When do the charges 3 and −4 bind the state (0,0,0)?

An electron in ℝ³ has H = −½Δ − 3/r_A + 4/r_B in atomic units, with A and B fixed R apart. In ξ = (r_A+r_B)/R and η = (r_B−r_A)/R, that state has axial angular momentum m = 0, no node in ξ and no node in η. We enclose the critical distance R* beyond which its energy E is negative.

Bounds are rounded outwards (lower ones down, upper ones up). Gaps and percentages come from the printed bounds, and the last table's shares are rounded down.

Far apart it is A's n = 1 parabolic state with n₁ = 0 and n₂ = 0, and E ≈ −9/2 + 4/R, whose first two terms cancel at R = 8/9. By scaling, a level once bound stays so as R grows. At zero energy, 2r_Ar_B·H splits into X = −∂(ξ²−1)∂ + Rξ and Y = −∂(1−η²)∂ − 7Rη. The state is bound exactly when X's lowest eigenvalue α and Y's lowest β have α + β < 0.
Put κ² = 2R and x = κ(ξ−1). Expand in Laguerre functions, f = e^(−x/2) Σ cₖLₖ(x). X is the diagonal κ(2k+1) + κ²/2 + ¼, plus D†D with D = x d/dx + ½. D†D is a sum of squares, Σ ¼[k·cₖ₋₁ − (k+1)cₖ₊₁]². On series Σ (2l+1)uₗPₗ(η) of Legendre polynomials, Y has the form Σ [(2l+1)(l²+l−7R)uₗ² + 7R(l+1)(uₗ−uₗ₊₁)²]. Dropping squares lowers every eigenvalue, setting coefficients to zero raises it, and the negative pivots of Gaussian elimination count a form's negative eigenvalues. Forms are shown rounded, but their pivots come from the exact ones.

Take κ = 1.17, so R = 0.68445, and drop the squares that reach k ≥ 3 or l ≥ 4. X − 2.3 leaves a tail ≥ 6.82 and
−0.1956c₀² + 2.144c₁² + 4.484c₂² + 0.25c₁² + 0.25(c₀ − 2c₂)²,
with the pivots 0.0545 (c₀), 2.39 (c₁), 0.893 (c₂), so α ≥ 2.3. Y + 2.3 leaves a tail ≥ 17.5 and this matrix:
l | diagonal | to l+1 | pivot
0 | 2.3 | −4.791 | 2.30
1 | 12.9 | −9.582 | 2.92
2 | 41.5 | −14.37 | 10.0
3 | 80.94 | – | 60.4
With no negative pivot, β ≥ −2.3, so R* ≥ 0.68445.

Take κ = 1.22, so R = 0.7442, and zero the coefficients with k ≥ 3 or l ≥ 4. X − 2.5 leaves the form
−0.2858c₀² + 2.154c₁² + 4.594c₂² + 0.25c₁² + 0.25(c₀ − 2c₂)² + 0.25(2c₁)² + 0.25(3c₂)²,
with the pivots −0.0358 (c₀), 3.40 (c₁), 14.8 (c₂), so α < 2.5. Y + 2.5 leaves this matrix:
l | diagonal | to l+1 | pivot
0 | 2.5 | −5.209 | 2.50
1 | 13.5 | −10.42 | 2.64
2 | 42.5 | −15.63 | 1.46
3 | 101.5 | – | −66.1
With one negative pivot, β < −2.5, so R* < 0.7442.

With R tuned, longer cuts close in on R*:
Laguerre terms | Legendre terms | R* ≥ | R* < | gap/R* | time
2 | 2 | 0.398 | 0.886 | 68% | 8 ms
2 | 3 | 0.606 | 0.736 | 18% | 9 ms
3 | 4 | 0.7125 | 0.7186 | 0.85% | 10 ms
4 | 5 | 0.7139 | 0.7184 | 0.63% | 10 ms
6 | 5 | 0.71732 | 0.71770 | 0.053% | 10 ms
9 | 5 | 0.717599 | 0.717625 | 0.0036% | 20 ms
13 | 6 | 0.71762164 | 0.71762194 | 4.2×10⁻⁵% | 30 ms
The estimate 8/9 was 24% too large.

Past 0.718, separation at E < 0 encloses the energy:
R | E | share of −9/2, at least | large-R series
0.79 | [−0.223, −0.222] | 4.9% | 0.563
0.93 | [−0.655, −0.654] | 14% | −0.199
1.1 | [−1.12, −1.11] | 24% | −0.864
1.4 | [−1.75, −1.74] | 38% | −1.64
2.2 | [−2.71, −2.70] | 60% | −2.68
3.6 | [−3.40, −3.39] | 75% | −3.39